Temple and Schur bounds for Cu₄ as a square with coupled diagonals

All 4 sites are Cu²⁺ (s = 1/2). H = Σ J Sᵢ·Sⱼ over 6 bonds (model values, cm⁻¹):
J = 120 on 3–4
J = 100 on 1–2, 1–4, 2–3
J = −20 on 1–3, 2–4
Bound E(S), the lowest energy of total spin S, and find the ground state's spin.

Bounds are rounded outwards (lower ones down, upper ones up), and the terms of Schur's sum are rounded up. Errors and differences come from the printed numbers.

With S(…) summing spins, H is H₀ = −20 S₁·S₃ − 20 S₂·S₄ + 100 S(1,3)·S(2,4) plus V = 20 S₃·S₄. If S(1,3) and S(2,4) have spins a and b, H₀ has Kambe's levels ε = −60 a(a+1) − 60 b(b+1) + 50 S(S+1) + 30. Also 20 S₃·S₄ ≥ −20×(1/2)×(1/2 + 1) = −15.

By Weyl, a sector's nth level is at least its nth ε − 15; ρ is this bound for n = 2. Its first Kambe state has ⟨H⟩ = η ≥ E, where each bond of V adds J × projection factors × the dot product of the groups it joins. V's squared elements w to other states follow from 6j symbols, and only nonzero ones are listed. Temple gives E ≥ η − Σw/(ρ − η) if η < ρ. The Schur complement gives E ≥ L if L < ρ and Σ w/(ε − 15 − L) ≤ η − L.

S = 1, 3 multiplets: (a, b) = (1, 1) at ε = −110, (0, 1) at 10, (1, 0) at 10.
  η = −110 + 20×(1/2)×(1/2)×(−1) = −115, and ρ = −5.
  To (0, 1) at 10: w = 20²×1/8 = 50
  To (1, 0) at 10: w = 20²×1/8 = 50
  Temple: E ≥ −115 − 100/110 ≥ −115.910.
  Schur: L = −115.902 works, as 50/110.902 + 50/110.902 ≤ 0.45085 + 0.45085 = 0.9017 ≤ 0.902.

S = 0, 2 multiplets: (a, b) = (1, 1) at ε = −210, (0, 0) at 30.
  η = −210 + 20×(1/2)×(1/2)×(−2) = −220, and ρ = 15.
  To (0, 0) at 30: w = 20²×3/16 = 75
  Temple: E ≥ −220 − 75/235 ≥ −220.320.
  Schur: L = −220.319 works, as 75/235.319 ≤ 0.3188 ≤ 0.319.

Diagonalization certifies −115.8277 ≤ E(1) ≤ −115.8276. Errors from that upper end, relative to η − E ≈ −115 + 115.8276 = 0.8276, with Schur and Ritz keeping the lowest Kambe states exactly:
  Weyl: ≥ −125 (1108%)
  Temple: ≥ −115.910 (10%)
  1 state: ≥ −115.902 (9.0%), ≤ −115 (100%)
Second-order perturbation theory, −115 − 50/120 − 50/120 ≈ −115.8333, is too low by 0.69% of η − E.

For other spins Weyl gives E(2) ≥ 75 from (1, 1). So S = 0 is lowest, by between −115.8277 + 220 = 104.1723 and −115.8276 + 220.319 = 104.4914 cm⁻¹.